Bottom of the lowest band, from local energies, in a simple cubic lattice with space group Pn3̄

A particle in the infinite continuum has H = −∇² + V, where

V = −0.6 C₁ − 3 C₂ − 0.3 C₃
C₁ = cos(x + y) − cos(x − y) + cyclic
C₂ = cos x cos y cos z
C₃ = cos(3x + z) − cos(3x − z) + cyclic

Lengths are in units of a/2π and energies of (2πħ/a)²/2m, for a cube of side a. Reciprocal vectors G = (h, j, l) have integer entries, and |G|² = h² + j² + l². Bound the least energy E₀, which is measured from V's mean. “+ cyclic” adds the two images, under x → y → z → x, of all the terms before it in its sum.

Bounds are rounded outwards (lower ones down, upper ones up). Percentages come from the printed numbers.

Term by term V ≥ −(0.6×6 + 3×1 + 0.3×6) = −8.4, and subdividing the cell proves V ≥ v = −3.01. To improve on E₀ ≥ −3.01, write H = (∇ + ∇S)†·(∇ + ∇S) + ε, with S real and periodic. Here ε = V + ∇²S − |∇S|² is the local energy of exp(−S). The first term is nonnegative and annihilates exp(−S), so min ε ≤ E₀ ≤ max ε (Barta).

Build S from C₁, C₂ and C₃. Each symmetrized wave C below has −∇²C = tC, so its coefficient in ∇Cᵢ·∇Cⱼ is that in CᵢCⱼ times (tᵢ + tⱼ − t)/2.

wave | t | size at most
C₁ | 2 | 6
C₂ | 3 | 1
C₃ | 10 | 6
C₄ = cos 2x + cos 2y + cos 2z | 4 | 3
C₅ = cos 2x sin y sin z + cyclic | 6 | 3
C₆ = cos(2x + 2y) + cos(2x − 2y) + cyclic | 8 | 6
C₇ = sin 2x sin 2y cos z + cyclic | 9 | 3
C₈ = cos(3x + y) − cos(3x − y) + cyclic | 10 | 6
C₉ = cos 2x cos 2y cos 2z | 12 | 1
C₁₀ = sin 3x sin y cos 2z + cyclic | 14 | 3
C₁₁ = cos 4x + cos 4y + cos 4z | 16 | 3
C₁₂ = cos 4x sin y sin z + cyclic | 18 | 3
C₁₃ = cos(4x + 2z) + cos(4x − 2z) + cyclic | 20 | 6
C₁₄ = sin 4x cos y sin 2z + cyclic | 21 | 3
C₁₅ = cos 4x sin 3y sin z + cyclic | 26 | 3
C₁₆ = cos 6x + cos 6y + cos 6z | 36 | 3
C₁₇ = cos(6x + 2z) + cos(6x − 2z) + cyclic | 40 | 6

C₁² = 3 − 2 C₁ − 2 C₄ − 4 C₅ + (1/2) C₆, so |∇C₁|² = 6 − 2 C₁ + 4 C₅ − C₆
C₁C₂ = −(1/2) C₇, so ∇C₁·∇C₂ = C₇
C₁C₃ = C₄ + 2 C₅ − (1/2) C₆ − C₈ − 2 C₁₀ − C₁₁ − 2 C₁₂ + (1/2) C₁₃, so ∇C₁·∇C₃ = 4 C₄ + 6 C₅ − C₆ − C₈ + 2 C₁₀ + 2 C₁₁ + 6 C₁₂ − 2 C₁₃
C₂² = 1/8 + (1/8) C₄ + (1/16) C₆ + (1/8) C₉, so |∇C₂|² = 3/8 + (1/8) C₄ − (1/16) C₆ − (3/8) C₉
C₂C₃ = −(1/2) C₇ − (1/2) C₁₄, so ∇C₂·∇C₃ = −C₇ + 2 C₁₄
C₃² = 3 − C₄ + 4 C₁₀ − 4 C₁₅ − C₁₆ + (1/2) C₁₇, so |∇C₃|² = 30 − 8 C₄ + 12 C₁₀ + 12 C₁₅ + 8 C₁₆ − 5 C₁₇

For S = s₁C₁ + s₂C₂ + s₃C₃, ε has mean −6 s₁² − 0.375 s₂² − 30 s₃², and its terms include C₁ times −0.6 − 2 s₁ + 2 s₁², C₂ times −3 − 3 s₂ and C₃ times −0.3 − 10 s₃.

The coefficients −0.3, −1 and −0.03 would make ∇²S cancel V. Tuned for a term-by-term estimate, S = −0.11 C₁ − 0.72 C₂ − 0.03 C₃ gives
ε = −0.294 − 0.3558 C₁ − 0.84 C₂ − 0.084 C₄ − 0.088 C₅ + 0.0511 C₆ − 0.1152 C₇ + 0.0066 C₈ + 0.1944 C₉ − 0.024 C₁₀ − 0.0132 C₁₁ − 0.0396 C₁₂ + 0.0132 C₁₃ − 0.0864 C₁₄ − 0.0108 C₁₅ − 0.0072 C₁₆ + 0.0045 C₁₇.
The waves add up to at most 5.0268 in size, so E₀ ≥ −5.321, which is no better than v.

Tuned for the true minimum, S = −0.14 C₁ − 0.76 C₂ − 0.025 C₃ gives
ε = −0.35295 − 0.2808 C₁ − 0.72 C₂ − 0.05 C₃ − 0.0952 C₄ − 0.1204 C₅ + 0.0627 C₆ − 0.1748 C₇ + 0.007 C₈ + 0.2166 C₉ − 0.0215 C₁₀ − 0.014 C₁₁ − 0.042 C₁₂ + 0.014 C₁₃ − 0.076 C₁₄ − 0.0075 C₁₅ − 0.005 C₁₆ + 0.003125 C₁₇.
Subdivision proves −1.000 ≤ ε ≤ 1.63 everywhere.

Since min ε is concave in S, it can be maximized numerically, and then proved by subdivision. The listed waves join S in order of their terms' sizes in the last ε above. The shortfall is measured from the upper end of −0.6608 ≤ E₀ ≤ −0.6607, which Ritz's method and a Schur complement give in 498 fully symmetric functions (the ground state is positive, so it has that symmetry).

waves in S | rounded coefficients of C₁, C₂, C₃ | E₀ ≥ | relative shortfall | time
C₁, C₂ and C₃ | −0.13, −0.76, −0.025 | −0.999 | 51% | 1.2 s
+ C₆, C₇ | −0.14, −0.83, −0.025 | −0.910 | 38% | 0.7 s
+ C₄, C₅, C₁₄ | −0.19, −0.85, −0.026 | −0.849 | 29% | 0.8 s
+ C₈, C₉, C₁₀, C₁₂, C₁₃ | −0.19, −0.90, −0.026 | −0.734 | 11% | 0.8 s
+ C₁₁, C₁₅, C₁₆, C₁₇ | −0.18, −0.91, −0.027 | −0.719 | 8.8% | 0.9 s

Add one wave to C₁, C₂ and C₃ and optimize again, for six of the 14 others. C₄ with a rounded coefficient of −0.026 gives E₀ ≥ −0.912 (removing 26% of the shortfall), C₅ with 0.040 gives −0.963 (11%), C₆ with 0.0064 gives −0.921 (23%), C₉ with 0.014 gives −0.903 (28%) and C₁₄ with −0.0064 gives −0.976 (6.8%). C₇ removes little or nothing.

Second-order perturbation theory gives −0.6²×3/2 − 3²×(1/8)/3 − 0.3²×3/10 ≈ −0.9420, which is provably too low, by about 43% of |E₀|.